28 particles with the Coulomb repulsion 1/r in a periodic 2D cell

28 identical classical particles lie in a periodic cell of area 28, which is a 1 : 2 rectangle. They and their images interact by v(r) = 1/r, in a uniform neutralizing background. Enclose e₀, the least value of the energy per particle e.

Bounds, including those on the frustration, are rounded outwards (lower ones down, upper ones up) after allowing for numerical error, which can move even a round value. Gaps come from the printed bounds.

The edges are 3.742, 7.483, and the wave exp(2πik·x) with indices (n₁ n₂) has k² = q/56, where q = 4n₁² + n₂². Take Ewald's split v = s + w with s = erfc(√π r)/r, and let a hat denote the Fourier transform. Then e = b + ½ Σ s(r) + ½ Σ m ŵ(k). The first sum is over a particle's partners and images, averaged over particles, and the second over k ≠ 0, with m = |Σ exp(2πik·x)|²/784. The constant is b = [−ŝ(0) − w(0)]/2 = −2. Both sums are nonnegative, so e₀ ≥ −2.0001.

A Bravais lattice fits if its reciprocal basis has integer indices with determinant ±28. The best found are:
basis | q | first three r (partners) | ½ Σ s | ½ Σ m ŵ | e, at most
(4 0) (2 7) | 64, 65 | 1.069 (2), 1.077 (4), 1.856 (4) | 0.0197487131 | 0.0197487131 | −1.960502573
(1 7) (4 0) | 53, 64 | 0.973 (2), 1.069 (2), 1.232 (2) | 0.023713 | 0.023713 | −1.95257
(3 −4) (1 8) | 52, 68 | 0.964 (2), 1.102 (2), 1.195 (2) | 0.023824 | 0.023824 | −1.95235
(2 −6) (3 5) | 52, 61 | 0.964 (2), 1.044 (2), 1.343 (2) | 0.02552 | 0.02552 | −1.9489
None of 304 numerical descents beats the first.

Following Delsarte and Yudin, move a function g(x) = Σ g_k cos(2πk·x)/28 from the first sum to the second. Both stay nonnegative if g lies below s summed over images and g_k ≥ −ŵ(k), and the bound rises by [g₀ − g(0)]/2. Linear programs find g, and Taylor bounds on boxes prove the inequality. Gaps are relative to the 0.0395 between b and the upper bound. Unused waves have g_k = 0, so their ½ Σ m ŵ is dropped, which is listed for the best trial on the same scale. The relaxed (dual) optimum can give an unused wave an impossible m ≤ −0.002, and the first with k² < 5.5 is named.
q up to | waves | lower bound | gap | dropped | violated | seconds
17 | 28 | −1.9965 | 91% | 50% | m(1 4) = −0.36 | 0.2
37 | 58 | −1.9839 | 59% | 50% | m(1 6) = −0.19 | 0.2
61 | 92 | −1.9805 | 51% | 50% | m(0 9) = −0.063 | 0.2
125 | 200 | −1.9605286 | 0.066% | under 0.1% | m(4 8) = −0.0049 | 1.3 (second of two passes)
185 | 294 | −1.96050776 | 0.013% | under 0.1% | – | 3.8
281 | 444 | −1.960502650 | 0.00019% | under 0.1% | – | 0.9 (second of two passes)
So −1.960502650 ≤ e₀ ≤ −1.960502573. The smallest gaps also reflect the solver's tolerance, which tightens from row to row.

Some waves of the best certificate, with m averaged over those related by symmetry (uncertified; 0 means zero within the solvers' tolerance):
indices | number | q | k | ŵ | ŵ + g_k | m, relaxed | m, trial
(0 1) | 2 | 1 | 0.134 | 5.52 | 5.53 | 0 | 0
(0 2) | 2 | 4 | 0.267 | 1.88 | 1.88 | 0 | 0
(1 0) | 2 | 4 | 0.267 | 1.88 | 1.88 | 0 | 0
(3 3) | 4 | 45 | 0.896 | 0.0275 | 0.00541 | 0 | 0
(0 7) | 2 | 49 | 0.935 | 0.0204 | 0.0024 | 0 | 0
(2 6) | 4 | 52 | 0.964 | 0.0163 | 4.6×10⁻⁵ | 0 | 0
(3 4) | 4 | 52 | 0.964 | 0.0163 | 9.3×10⁻⁶ | 0 | 0
(1 7) | 4 | 53 | 0.973 | 0.0152 | 3.8×10⁻⁶ | 0 | 0
(3 5) | 4 | 61 | 1.044 | 0.00852 | 1.1×10⁻⁶ | 0 | 0
(0 8) | 2 | 64 | 1.069 | 0.00689 | 4.5×10⁻⁶ | 0 | 0
(4 0) | 2 | 64 | 1.069 | 0.00689 | 0 | 1 | 1
(2 7) | 4 | 65 | 1.077 | 0.00643 | 0 | 1 | 1
(4 1) | 4 | 65 | 1.077 | 0.00643 | 2.1×10⁻⁶ | 0 | 0
(1 8) | 4 | 68 | 1.102 | 0.00521 | 1.6×10⁻⁶ | 0 | 0
(4 2) | 4 | 68 | 1.102 | 0.00521 | 2.2×10⁻⁶ | 0 | 0
(3 6) | 4 | 72 | 1.134 | 0.00395 | 3.3×10⁻⁶ | 0 | 0
(4 3) | 4 | 73 | 1.142 | 0.00369 | 3.7×10⁻⁶ | 0 | 0
(2 8) | 4 | 80 | 1.195 | 0.00229 | 0.00066 | 0 | 0
(4 4) | 4 | 80 | 1.195 | 0.00229 | 0.00059 | 0 | 0
(0 9) | 2 | 81 | 1.203 | 0.00214 | 0.0016 | 0 | 0

The infinite triangular crystal has e = −1.960515789. This cell provably frustrates it, by between 1.31×10⁻⁵ and 1.33×10⁻⁵ per particle.